CH₃⁸⁺ as two crossed pairs: a lower bound from the local energy of a combination of Slater functions

An electron moves around these fixed nuclei, with positions (x, y, z) in bohr:
  1: charge 6 at (0.003, 0, 0.003)
  2: charge 1 at (−0.137, 0.14, −0.333)
  3: charge 1 at (−0.137, −0.14, −0.333)
  4: charge 1 at (−0.277, 0, 0.003)
E is the ground-state energy. In atomic units, without the constant repulsion between the nuclei, H = −∇²/2 + V, where V is the sum over the nuclei of −(charge)/(distance from the nucleus). Write Δ for ∇².
A variational calculation with many Gaussians gives E ≈ −26.552 (computed). The task is to prove a lower bound without a basis set.

Terms that are alike share a coefficient, and are written as sums:
  Σ is over all the nuclei
  Σ_A is over nucleus 1
  Σ_B is over nuclei 2 and 3
  Σ_C is over nucleus 4
  Σ_K is over the pair (1, 4), 0.28 apart
  Σ_M is over the pairs (1, 2) and (1, 3), 0.39 apart
  Σ_N is over the pairs (2, 4) and (3, 4), 0.39 apart
  Σ_T is over the triple (1, 2, 3)
  Σ_U is over the triples (1, 2, 4) and (1, 3, 4)
Inside a sum, a, b and d are the electron's distances from the first, second and third nucleus. So |∇a| = 1 and Δa = 2/a, and c = ∇a·∇b is the cosine of the angle between the directions to the two nuclei. Also r² = x² + y² + z².

For a positive function P, which may have cusps but no kink across a surface, the local energy of φ = P is
  W = Hφ/φ = V − ΔP/(2P).
For any state ψ, integration by parts gives ⟨ψ|H − W|ψ⟩ = ∫|∇ψ − ψ∇φ/φ|²/2 ≥ 0, so E ≥ inf W (Barta's inequality). If P is a linear combination of fixed functions, W ≥ a given bound is one linear constraint on the coefficients for each point, so the best bound comes from linear programs, and needs no integrals. Only a few constraints are active. Adding a multiple of f to P changes W at the rate ((V − W)f − Δf/2)/P. The sum of these rates, weighted by the active constraints' Lagrange multipliers, is the rate at which the best bound starts to change, so it gives the coefficient's sign. The exception is an f that outgrows P far away, as a negative coefficient would then make P negative. Limits are for ε → 0⁺. Where W diverges, the constraint is that its leading coefficient is not negative, and the rates are those of that coefficient. The rates use the printed coefficients. Multipliers and optimized values are only computed. The multipliers add up to 1, apart from those where W diverges, and negligible ones are left out. “Proved” means that P > 0 and W ≥ the bound were verified for all configurations by interval arithmetic on boxes, with 1/r as a coordinate far away, and with each pole bounded through its coefficient. Proved bounds are rounded down, and the gaps and their percentages come from the bounds and E as printed.

Far away, W tends to −k²/2 if P falls off as exp(−kr), so the bound can only approach E if k ≤ √(−2E) ≈ 7.29. Start with equal orbitals on all the nuclei, P = Σ(exp(−6.5a)). At a nucleus, W has a pole with coefficient 6.5/P minus the charge. For one nucleus of each kind:
  nucleus 1: P ≈ 1.321, coefficient −1.079
  nucleus 2: P ≈ 1.321, coefficient 3.921
  nucleus 4: P ≈ 1.321, coefficient 3.921
A negative pole leaves W unbounded below, so this gives no bound.

Each new term comes from a scan of simple ones, with exponents and constants sized from the variational calculation. Every candidate in turn is added, with all the coefficients roughly optimized, and is set aside if that fails or makes them very large. One of the rest is picked by how close its bound comes to the computed E, with a penalty for a long formula. The other candidates shown are sampled afterwards, favouring those that gain, but leaving out any that beat it or nearly tie. Pairs of the candidates shown are tried too, though some may be skipped. A pair is kept only if it looks clearly better than those tried that include the term picked and have no tiny coefficient. The search also tries dropping a term that it added earlier. These tries are reported only when they are adopted.

Round 1. About 140 candidates are tried for a term βf, including these:
  f = y² exp(−6.5√(0.05 + r²))/(0.05 + r²), Δf = (2/(0.05 + r²) − 45.5y²/((0.05 + r²)√(0.05 + r²)) − 14y²/(0.05 + r²)² + 42.25r²y²/(0.05 + r²)² + 32.5r²y²/((0.05 + r²)²√(0.05 + r²)) + 8r²y²/(0.05 + r²)³) exp(−6.5√(0.05 + r²)).
  f = Σ_K((a − b) exp(−6.5a)), Δf = Σ_K((2/a − 2/b − 26 + 13b/a + 42.25a − 42.25b + 13c) exp(−6.5a)).
  f = Σ_M(exp(−6.5a − 3.25b)), Δf = Σ_M((−13/a − 6.5/b + 10.5625(5 + 4c)) exp(−6.5a − 3.25b)).
  f = Σ_M(exp(−6.5a)/(0.2 + b)), Δf = Σ_M((−13/(a(0.2 + b)) + 42.25/(0.2 + b) − 2/(b(0.2 + b)²) + 13c/(0.2 + b)² + 2/(0.2 + b)³) exp(−6.5a)).
  f = Σ_M(exp(−6.5a)/(0.5 + b)), Δf = Σ_M((−13/(a(0.5 + b)) + 42.25/(0.5 + b) − 2/(b(0.5 + b)²) + 13c/(0.5 + b)² + 2/(0.5 + b)³) exp(−6.5a)).
  f = Σ_K((b² − a²) exp(−10b)), Δf = Σ_K((20a²/b − 60b − 100a² + 40ac + 100b²) exp(−10b)).
With all the coefficients optimized again:
  f | best β | bound
  y² exp(−6.5√(0.05 + r²))/(0.05 + r²) | no bound
  Σ_K((a − b) exp(−6.5a)) | −1.6 | −52
  Σ_M(exp(−6.5a − 3.25b)) | 7.0 | −41
  Σ_M(exp(−6.5a)/(0.2 + b)) | 3.4 | −33
  Σ_M(exp(−6.5a)/(0.5 + b)) | 4.3 | −31
  Σ_K((b² − a²) exp(−10b)) | −50 | −105
Keep Σ_M(exp(−6.5a)/(0.5 + b)), so that P = Σ(exp(−6.5a)) + β Σ_M(exp(−6.5a)/(0.5 + b)).
With β = 4, E ≥ −31.2 is proved, which leaves a gap of 4.6 to the computed E.
At the optimum, the active constraint is:
  (1) (−0.14, 0, 0.09), 0.16 from nucleus 4: multiplier 1

Round 2. About 140 candidates are tried for a term γf, including these:
  f = Σ_B(a exp(−6.5a)), Δf = Σ_B((2/a − 26 + 42.25a) exp(−6.5a)). It outgrows P far away, so γ ≥ 0.
  f = Σ_U((a + b + d) exp(−2.2a − 2.2b − 2.2d)).
  f = Σ_K(exp(−5.2a − 1.3b)), Δf = Σ_K((−10.4/a − 2.6/b + 1.69(17 + 8c)) exp(−5.2a − 1.3b)).
  f = Σ_C(a² exp(−20a)), Δf = Σ_C((6 − 120a + 400a²) exp(−20a)).
  f = Σ_C(a exp(−6.5a)), Δf = Σ_C((2/a − 26 + 42.25a) exp(−6.5a)). It outgrows P far away, so γ ≥ 0.
  f = Σ_A(a² exp(−20a)), Δf = Σ_A((6 − 120a + 400a²) exp(−20a)).
With all the coefficients optimized again:
  f | rate at (1) | best γ | bound
  Σ_B(a exp(−6.5a)) | −0.17 | no gain (meaning under about 1% of what is left to gain)
  Σ_U((a + b + d) exp(−2.2a − 2.2b − 2.2d)) | −0.045 | no gain
  Σ_K(exp(−5.2a − 1.3b)) | 1.1 | 9.7 | −29.2
  Σ_C(a² exp(−20a)) | 0.011 | 57 | −30.8
  Σ_C(a exp(−6.5a)) | 0.087 | 3.5 | −30.9
  Σ_A(a² exp(−20a)) | 0.0097 | 60 | −30.6
Keep Σ_K(exp(−5.2a − 1.3b)), so that P = Σ(exp(−6.5a)) + β Σ_M(exp(−6.5a)/(0.5 + b)) + γ Σ_K(exp(−5.2a − 1.3b)).
With γ = 10 and β = 10, E ≥ −29.3 is proved, which leaves a gap of 2.7.
At the optimum, the active constraints are:
  (1) (0.06, 0, 0.1), 0.11 from nucleus 1: multiplier 0.84
  (2) (−0.34, 0, −0.25), 0.26 from nuclei 2, 3 and 4: multiplier 0.16

Round 3. So far k = 6.5. Try other values in P = Σ(exp(−ka)) + β Σ_M(exp(−ka)/(0.5 + b)) + γ Σ_K(exp(−0.8ka − 0.2kb)), optimizing the coefficients for each:
  k = 5.2: no bound
  k = 5.8: no bound
  k = 6.3: set aside (meaning that the optimization failed, or made a coefficient far larger)
  k = 6.5: −29.23
  k = 6.8: −29.33
  k = 7.2: −30.83
So k stays at 6.5.

Round 4. About 140 candidates are tried for a term δf, including these:
  f = Σ_K((a − b) exp(−6.5a)).
  f = Σ_N(exp(−5.2a − 1.3b)), Δf = Σ_N((−10.4/a − 2.6/b + 1.69(17 + 8c)) exp(−5.2a − 1.3b)).
  f = Σ_M((a² − b²) exp(−10a)), Δf = Σ_M((−60a + 20b²/a + 100a² − 100b² + 40bc) exp(−10a)).
  f = Σ_A(a² exp(−20a)).
With all the coefficients optimized again:
  f | rates at (1), (2) | weighted sum | best δ | bound
  Σ_K((a − b) exp(−6.5a)) | −0.19, 0.053 | −0.15 | −4.3 | −28.22
  Σ_N(exp(−5.2a − 1.3b)) | −0.25, 1.8 | 0.078 | no gain
  Σ_M((a² − b²) exp(−10a)) | −0.42, 0.033 | −0.35 | −2.3 | −28.32
  Σ_A(a² exp(−20a)) | 0.0063, −0.00086 | 0.0052 | 54 | −28.93
Keep Σ_K((a − b) exp(−6.5a)), so that P = Σ(exp(−6.5a)) + β Σ_M(exp(−6.5a)/(0.5 + b)) + γ Σ_K(exp(−5.2a − 1.3b)) + δ Σ_K((a − b) exp(−6.5a)).
With δ = −4.3, γ = 9 and β = 3, E ≥ −28.24 is proved, which leaves a gap of 1.7.
At the optimum, the active constraints are:
  (1) (−0.23, 0, −0.19), 0.20 from nucleus 4: multiplier 0.62
  (2) (0.01, 0, 0.09), 0.087 from nucleus 1: multiplier 0.38

Round 5. About 140 candidates are tried for a term ηf, including these:
  f = Σ_N(exp(−3.25a − 6.5b)), Δf = Σ_N((−6.5/a − 13/b + 10.5625(5 + 4c)) exp(−3.25a − 6.5b)).
  f = Σ_M(b exp(−6.5a)), Δf = Σ_M((2/b − 13b/a + 42.25b − 13c) exp(−6.5a)). It outgrows P far away, so η ≥ 0.
  f = Σ_M((b − a) exp(−6.5b)), Δf = Σ_M((−2/a + 2/b − 26 + 13a/b − 42.25a + 42.25b + 13c) exp(−6.5b)).
  f = Σ_M((b² − a²) exp(−10b)), Δf = Σ_M((20a²/b − 60b − 100a² + 40ac + 100b²) exp(−10b)).
  f = Σ_N(exp(−3.25a − 3.25b)/(a + b)), Δf = Σ_N((−6.5/(a(a + b)) − 6.5/(b(a + b)) + 21.125(1 + c)/(a + b) − 2/(a(a + b)²) − 2/(b(a + b)²) + 13(1 + c)/(a + b)² + 4(1 + c)/(a + b)³) exp(−3.25a − 3.25b)).
  f = Σ_C(exp(−6.5a)/(0.2 + a)), Δf = Σ_C((−13/(a(0.2 + a)) + 42.25/(0.2 + a) − 2/(a(0.2 + a)²) + 13/(0.2 + a)² + 2/(0.2 + a)³) exp(−6.5a)).
With all the coefficients optimized again:
  f | rates at (1), (2) | weighted sum | best η | bound
  Σ_N(exp(−3.25a − 6.5b)) | 2.4, −0.41 | 1.3 | 0.20 | −28.04
  Σ_M(b exp(−6.5a)) | −0.51, 0.82 | −0.0046 | no gain
  Σ_M((b − a) exp(−6.5b)) | 0.78, −0.12 | 0.44 | 1.3 | −27.72
  Σ_M((b² − a²) exp(−10b)) | 0.35, −0.018 | 0.21 | 2.4 | −27.76
  Σ_N(exp(−3.25a − 3.25b)/(a + b)) | 14, −1.4 | 8.1 | 0.035 | −28.03
  Σ_C(exp(−6.5a)/(0.2 + a)) | −0.82, −1.9 | −1.2 | −0.083 | −28.11
Keep Σ_M((b − a) exp(−6.5b)), so that P = Σ(exp(−6.5a)) + β Σ_M(exp(−6.5a)/(0.5 + b)) + γ Σ_K(exp(−5.2a − 1.3b)) + δ Σ_K((a − b) exp(−6.5a)) + η Σ_M((b − a) exp(−6.5b)).
With η = 1.3, δ = −7.2, γ = 12 and β = 2, E ≥ −27.74 is proved, which leaves a gap of 1.2.
At the optimum, the active constraints are:
  (1) (−0.02, 0, 0.09), 0.090 from nucleus 1: multiplier 0.58
  (2) (−0.21, 0, −0.21), 0.20 from nuclei 2 and 3: multiplier 0.4
  (3) (−0.17, 0.15, −0.4), 0.075 from nucleus 2: multiplier 0.02

Round 6. About 130 candidates are tried for a term ζf, including these:
  f = x² exp(−6.5√(0.05 + r²))/(0.05 + r²), Δf = (2/(0.05 + r²) − 45.5x²/((0.05 + r²)√(0.05 + r²)) − 14x²/(0.05 + r²)² + 42.25r²x²/(0.05 + r²)² + 32.5r²x²/((0.05 + r²)²√(0.05 + r²)) + 8r²x²/(0.05 + r²)³) exp(−6.5√(0.05 + r²)).
  f = Σ_M(exp(−5.2a − 1.3b)), Δf = Σ_M((−10.4/a − 2.6/b + 1.69(17 + 8c)) exp(−5.2a − 1.3b)).
  f = Σ_T(exp(−2.2a − 2.2b − 2.2d)).
  f = Σ_C(exp(−6.5a)), Δf = Σ_C((42.25 − 13/a) exp(−6.5a)).
With all the coefficients optimized again:
  f | rates at (1), (2), (3) | weighted sum | best ζ | bound
  x² exp(−6.5√(0.05 + r²))/(0.05 + r²) | −0.36, 0.19, −0.064 | −0.13 | −0.62 | −27.64
  Σ_M(exp(−5.2a − 1.3b)) | −0.47, 0.36, −0.11 | −0.13 | −0.47 | −27.66
  Σ_T(exp(−2.2a − 2.2b − 2.2d)) | −0.38, 1.0, 2.3 | 0.23 | 11 | −27.37
  Σ_C(exp(−6.5a)) | −0.82, 0.089, −0.43 | −0.45 | −0.70 | −27.46
Keep Σ_T(exp(−2.2a − 2.2b − 2.2d)), so that P = Σ(exp(−6.5a)) + β Σ_M(exp(−6.5a)/(0.5 + b)) + γ Σ_K(exp(−5.2a − 1.3b)) + δ Σ_K((a − b) exp(−6.5a)) + η Σ_M((b − a) exp(−6.5b)) + ζ Σ_T(exp(−2.2a − 2.2b − 2.2d)).
With ζ = 10, η = 1.1, δ = −36, γ = 59 and β = 5, E ≥ −27.4 is proved, which leaves a gap of 0.85.

So far, P = Σ(exp(−6.5a)) + 5 Σ_M(exp(−6.5a)/(0.5 + b)) + 59 Σ_K(exp(−5.2a − 1.3b)) − 36 Σ_K((a − b) exp(−6.5a)) + 1.1 Σ_M((b − a) exp(−6.5b)) + 10 Σ_T(exp(−2.2a − 2.2b − 2.2d))
gives E ≥ −27.4. The gap is 3.2% of the binding energy, −E.

The search went further. Those steps are left out, as each gained little or was not proved, but they did lead to a better bound. The best one proved is E ≥ −27.3, which leaves a gap of 0.75, and comes from
  P = Σ(exp(−6.5a)) + 11 Σ_M(exp(−6.5a)/(0.5 + b)) + 80 Σ_K(exp(−5.2a − 1.3b)) − 49 Σ_K((a − b) exp(−6.5a)) + 2.5 Σ_M((b − a) exp(−6.5b)) + 7 Σ_T(exp(−2.2a − 2.2b − 2.2d)) + 3 Σ_N(exp(−5.2a − 1.3b)).